The Neumann gap of a polyomino of 24 squares

· · · · · A · · ·
· · · · B C D E F
· · · · G · H · ·
· · · · I · · · ·
· · · J K L M N ·
· O P Q R · S T ·
U V · W · · X · ·

With ∂ψ/∂n = 0 on the boundary of these 24 unit squares, the continuum −∇² has λ₁ = 0. Bound λ₂. Does the Payne–Weinberger bound for convex regions survive?

Bounds are rounded outwards (lower ones down, upper ones up). Widths and ratios come from the printed bounds.

Let m be the mean of ψ on a square. Over adjacent pairs, Σ(m − m′)² ≤ ∫|∇ψ|², and the variance within the squares is at most ∫|∇ψ|²/π². Adding the variances between and within them gives 1/λ₂ ≤ 1/a + 1/π², where a is the gap of the squares' graph Laplacian.

Dropping QR and ST leaves a tree. Join every pair of squares by its path. By Cauchy–Schwarz, 24/a is at most the largest total length of the paths through one link.

link | smaller side | sizes | each side's summed distances to it | total length
IK | ABCDEFGHI | 9, 15 | 30, 42 | 9×15 + 15×30 + 9×42 = 963
GI | ABCDEFGH | 8, 16 | 22, 57 | 8×16 + 16×22 + 8×57 = 936
BG | ABCDEFH | 7, 17 | 15, 73 | 7×17 + 17×15 + 7×73 = 885
BC | ACDEFH | 6, 18 | 9, 90 | 6×18 + 18×9 + 6×90 = 810
JK | JOPQUVW | 7, 17 | 17, 57 | 7×17 + 17×17 + 7×57 = 807
JQ | OPQUVW | 6, 18 | 11, 74 | 6×18 + 18×11 + 6×74 = 750
KL | LMNSTX | 6, 18 | 11, 64 | 6×18 + 18×11 + 6×64 = 690
LM | MNSTX | 5, 19 | 6, 82 | 5×19 + 19×6 + 5×82 = 619
CD | DEFH | 4, 20 | 4, 109 | 4×20 + 20×4 + 4×109 = 596
PQ | OPUV | 4, 20 | 6, 93 | 4×20 + 20×6 + 4×93 = 572
OP | OUV | 3, 21 | 3, 113 | 3×21 + 21×3 + 3×113 = 465
OV | UV | 2, 22 | 1, 134 | 2×22 + 22×1 + 2×134 = 334
DE | EF | 2, 22 | 1, 130 | 2×22 + 22×1 + 2×130 = 326
MN | NT | 2, 22 | 1, 104 | 2×22 + 22×1 + 2×104 = 274
MS | SX | 2, 22 | 1, 104 | 2×22 + 22×1 + 2×104 = 274
UV | U | 1, 23 | 0, 156 | 23 + 156 = 179
EF | F | 1, 23 | 0, 152 | 23 + 152 = 175
DH | H | 1, 23 | 0, 132 | 23 + 132 = 155
NT | T | 1, 23 | 0, 126 | 23 + 126 = 149
SX | X | 1, 23 | 0, 126 | 23 + 126 = 149
AC | A | 1, 23 | 0, 116 | 23 + 116 = 139
QW | W | 1, 23 | 0, 102 | 23 + 102 = 125
KR | R | 1, 23 | 0, 80 | 23 + 80 = 103

So a ≥ 8/321 and λ₂ ≥ 0.0248. The full Laplacian has the diagonal (1, 2, 3, 3, 2, 1, 2, 1, 2, 2, 4, 2, 3, 2, 2, 2, 4, 2, 3, 2, 1, 2, 1, 1). With 0.0409 taken off it, the pivots are 0.959, 1.96, 1.41, 2.25, 1.51, 0.299, 1.15, 0.0089, −7.31, 1.96, 3.59, 1.68, 2.36, 1.54, 1.96, 1.45, 2.67, 1.10, 2.41, 0.623, 0.959, 0.157, 0.155, 7.2×10⁻⁵. Only I's is negative, so a > 0.0409 and λ₂ ≥ 0.0407. From above, try a bilinear ψ with these corner values:

  ·   ·   ·   ·   ·  16  15   ·   ·   ·
  ·   ·   ·   ·  12  14  16  20  21  22
  ·   ·   ·   ·   9  11  18  19  21  22
  ·   ·   ·   ·   3   3  19  19   ·   ·
  ·   ·   ·  −6  −4  −4  −8  −9 −10   ·
  · −10 −10  −7  −6  −6  −8  −9 −10   ·
−11 −11 −10  −8  −7  −7 −10 −10 −10   ·
−11 −11 −11  −8  −8   · −10 −10   ·   ·

Summed from A to X, ∫|∇ψ|² = (12 + 78 + 148 + 48 + 16 + 6 + 304 + 4 + 294 + 28 + 24 + 64 + 6 + 6 + 4 + 40 + 12 + 6 + 16 + 4 + 0 + 4 + 4 + 0)/6 = 188, ∫ψ² = (8376 + 4800 + 7900 + 12012 + 14770 + 16644 + 1672 + 12658 + 156 + 1204 + 912 + 1552 + 2604 + 3252 + 3784 + 2776 + 1770 + 1524 + 3088 + 3424 + 4356 + 4162 + 2164 + 3600)/36 = 3310 and ∫ψ = 0. Without its mean, ψ gives λ₂ ≤ 0.0568. On triangles of diameter h, Crouzeix–Raviart elements with Liu's correction, and conforming linear ones, give these lower and upper bounds:

h | edges | lower | upper | width/upper | time
1 | 167 | 0.0447 | 0.0564 | 21% | 10 ms
1/2 | 622 | 0.0477 | 0.0525 | 9.1% | 30 ms
1/4 | 2396 | 0.0490 | 0.0510 | 3.9% | 60 ms
1/8 | 9400 | 0.04959 | 0.05033 | 1.5% | 0.4 s (also bounding λ₃ to λ₆)

The farthest corners are 9 apart across and 6 in height. For a convex region, Payne and Weinberger would give λ₂ ≥ π²/117 ≥ 0.08435. Here that is false: it is 1.68 times the upper bound 0.05033, and the bilinear trial state already refutes it.